Weighted clusters for a compass-type model on the Union Jack lattice, K = (1, 1)

Spins 1/2 with Pauli matrices σ = (X, Y, Z) sit on the infinite Union Jack lattice (the dual of the tiling 4.8²). Its 2D cell has two sites (A, B), and A(1,0) is A shifted by (1,0) cells. Each cell's six bonds form two symmetry classes:
class 1, K₁ = 1: x-bond A–A(1,0); y-bond A–A(0,1) (making a connected net)
class 2, K₂ = 1: x-bonds A–B, A–B(−1,1); y-bonds A–B(−1,0), A–B(0,1) (making a connected net)
H = Σ K σᵞᵢσᵞⱼ counts each bond once. Here γ is the bond's own axis. Bound the ground-state energy per site, e.

Bounds are rounded outwards (lower ones down, upper ones up). Unless stated otherwise, gaps and percentages come from the printed numbers.

Let k₁, k₂ be the means of ⟨σᵞσᵞ⟩ over each class. Then e = k₁ + 2k₂. A symmetry that permutes the bonds' axes permutes X, Y and Z with them, by a rotation that includes time reversal if the permutation is odd. A site's half of its bonds splits by axis into anticommuting sums, with norms (2, 2) at A and (1, 1) at B. Their squares add, so e ≥ −(1/2)√(2² + 2²) − (1/2)√(1² + 1²) ≥ −2.1214.

Any state bounds e from above. These repeat a unit along the given cell vectors, perhaps with commuting or disjoint gates on top, so that interval arithmetic can evaluate them on the infinite lattice.
optimized unit | repeated by | e ≤
four unentangled spins | (1,1) (1,−1) | −1.5 + 10⁻⁶
four spins with 12 commuting gates exp(−iθSᶻSᶻ), one a bond, in local axes | (1,1) (1,−1) | −1.6142
one 16-site cluster | (2,2) (2,−2) | −1.5817
one 16-site cluster joined by three 4-site gates | (2,−2) (1,3) | −1.6150

For Anderson's cluster bound, spread one cell's total couplings, 2 for k₁ and 4 for k₂, over the matching terms in a cluster, to make an operator W. Averaged over its symmetry copies, ⟨W⟩ = 2e in the ground state, so e ≥ λ/2 for its lowest eigenvalue λ. The weights can be tuned, and other terms added with weights that cancel over equivalent places, since neither changes that average. These are six of 50 clusters tried with tuned weights, each the best trade-off of bound and simplicity in its size range, except IV, picked as a weaker contrast:
I, B with its four neighbours: B, A, A(1,0), A(0,−1), A(1,−1)
II, a triangle with four of its eleven neighbours: A, B, A(0,−1), A(1,−1), A(1,0), B(0,−1), B(0,1)
III, B with its four neighbours and four further sites: B, A, A(1,0), A(0,−1), A(1,−1), B(1,0), B(−1,0), B(0,1), B(0,−1)
IV, B with its four neighbours and four further sites: B, A, A(1,0), A(0,−1), A(1,−1), B(1,1), B(1,−1), B(−1,1), B(−1,−1)
V, a class-2 bond with its eight neighbours and one further site: A, B, A(0,−1), A(1,0), A(1,−1), B(−1,0), B(0,1), A(−1,0), B(−1,1), A(0,1), A(−1,1)
VI, A with its eight neighbours and four further sites: A, B, B(−1,0), B(0,1), B(−1,1), A(1,0), A(−1,0), A(0,1), A(0,−1), A(1,1), A(1,−1), A(−1,1), A(−1,−1)

The table has certified lower bounds on e, with the number of free weights in brackets. The gap is from a row's best bound to the best trial state's energy, relative to that energy's magnitude, 1.6150.
cluster | sites | bonds by class | equal weights | tuned weights | added pair terms | added four-site terms | gap | seconds
I | 5 | 4+4 | −1.8497 | none free | none free | none free | 15% | <0.1
II | 7 | 4+8 | −1.7897 | −1.7792 (4) | −1.7697 (15) | −1.7641 (48) | 9.2% | 0.8
III | 9 | 4+12 | −1.7543 | −1.7369 (2) | −1.7333 (6) | not run | 7.3% | 0.3
IV | 9 | 4+8 | −1.9698 | −1.8368 (1) | −1.8010 (3) | not run | 12% | 0.3
V | 11 | 8+14 | −1.8054 | −1.7168 (9) | −1.6831 (54) | not run | 4.2% | 10
VI | 13 | 12+16 | −1.7302 | −1.6959 (5) | −1.6726 (27) | not run | 3.6% | 32
On VI, tuned weights close 30% of the gap from −1.7302 and added pair terms 20%. The 7 sites of II beat the 9 of IV by 0.0369.

Number the sites of VI from 1 to 13. Each row's terms share its weight evenly.
for | terms | equal weight | mean in a ground state of that W | tuned weight
k₁ | 1–6, 1–7, 1–8, 1–9 | 2/3 | −0.490 | 1.2
k₁ | 6–10, 7–13, 8–12, 9–11 | 2/3 | −0.655 | 0.3
k₁ | 6–11, 7–12, 8–10, 9–13 | 2/3 | −0.536 | 0.5
k₂ | 1–2, 1–3, 1–4, 1–5 | 1 | −0.555 | 1.7
k₂ | 2–6, 3–9, 4–8, 5–7 | 1 | −0.590 | 0.9
k₂ | 2–9, 3–7, 4–6, 5–8 | 1 | −0.530 | 1
k₂ | 2–11, 3–13, 4–10, 5–12 | 1 | −0.664 | 0.4
Equal weights let k₂ be −0.664 on 2–11 but −0.530 on the equivalent 2–9. Tuning gives these two terms the weights 0.10 and 0.25, and both means become −0.575 in a mixture of the tuned W's lowest states. With these rounded weights, interval Cholesky factorization proves W ≥ −3.3922, so e ≥ −1.6961. The table's −1.6959 comes from a separate certificate, with the weights tuned to seven decimals.

That optimum still tells apart operators that the lattice makes equivalent. Added terms equalize the sets (a), (b) and (c) in turn, each the best of up to four tried, using six of the 22 further free weights.
set | added terms | mean just before its turn | weight
(a) | X₁X₃, X₁X₄, Y₁Y₂, Y₁Y₅ | 0.509 | −0.49
(a) | X₂X₆, X₅X₇, Y₄Y₈, Y₃Y₉ | 0.606 | 0.42
(a) | X₅X₈, X₂X₉, Y₄Y₆, Y₃Y₇ | 0.524 | 0.07
(a) | X₄X₁₀, X₃X₁₃, Y₂Y₁₁, Y₅Y₁₂ | 0.523 | 0
(b) | X₁X₁₀, X₁X₁₃, Y₁Y₁₁, Y₁Y₁₂ | 0.445 | −0.22
(b) | X₇X₈, X₆X₉, Y₇Y₉, Y₆Y₈ | 0.498 | 0.22
(c) | X₁X₈, X₁X₉, Y₁Y₆, Y₁Y₇ | −0.485 | 0.2
(c) | X₆X₁₀, X₇X₁₃, Y₉Y₁₁, Y₈Y₁₂ | −0.522 | −0.1
(c) | X₇X₁₂, X₆X₁₁, Y₈Y₁₀, Y₉Y₁₃ | −0.539 | −0.1
The seven earlier weights are now 1.65, 0.13, 0.22, 2.27, 0.81, 0.53, 0.39. With this rounding, W ≥ −3.3570, so e ≥ −1.6785, a gain of 0.0176. With unrounded weights, the three steps bring 72%, 15% and 13% of the gain. The table's −1.6726 comes from a separate certificate, with all 27 free weights tuned to seven decimals.

The best lower bound is the table's entry for VI with added pair terms, whose certificate isn't printed. So −1.6726 ≤ e ≤ −1.6150, which is 0.1150 to 0.1726 below the unentangled state's −1.5. Diagonalizing 16 sites with periods (2,2) (2,−2) gives an uncertified −1.6531.
uncertified mean | optimum of cluster VI | best trial state | difference × coefficient in e
k₁ | −0.5427 | −0.5220 | 0.0207
k₂ | −0.5649 | −0.5465 | 0.0368
The last column adds up to 0.0575, which differs from cluster VI's gap of 0.0576 owing to rounding.

Retuning cluster V, without added terms, at other values of K₂ gives these bounds, beside its uncertified means:
K₂ | e ≥ | k₁ | k₂
0.25 | −0.8678 | −0.60 | −0.54
0.5 | −1.1448 | −0.58 | −0.56
0.75 | −1.4290 | −0.57 | −0.57
1.25 | −2.0068 | −0.55 | −0.58
1.5 | −2.2983 | −0.55 | −0.58
2 | −2.8846 | −0.53 | −0.59
Used as a trial state at another K₂, the original ground state has energy e + (2k₂)(K₂ − 1), which can't be below that row's bound. Since e ≤ −1.6150, K₂ = 2 gives k₂ ≥ (−2.8846 + 1.6150)/2 ≥ −0.635 and K₂ = 0.25 gives k₂ ≤ (−0.8678 + 1.6150)/(−1.5) ≤ −0.498.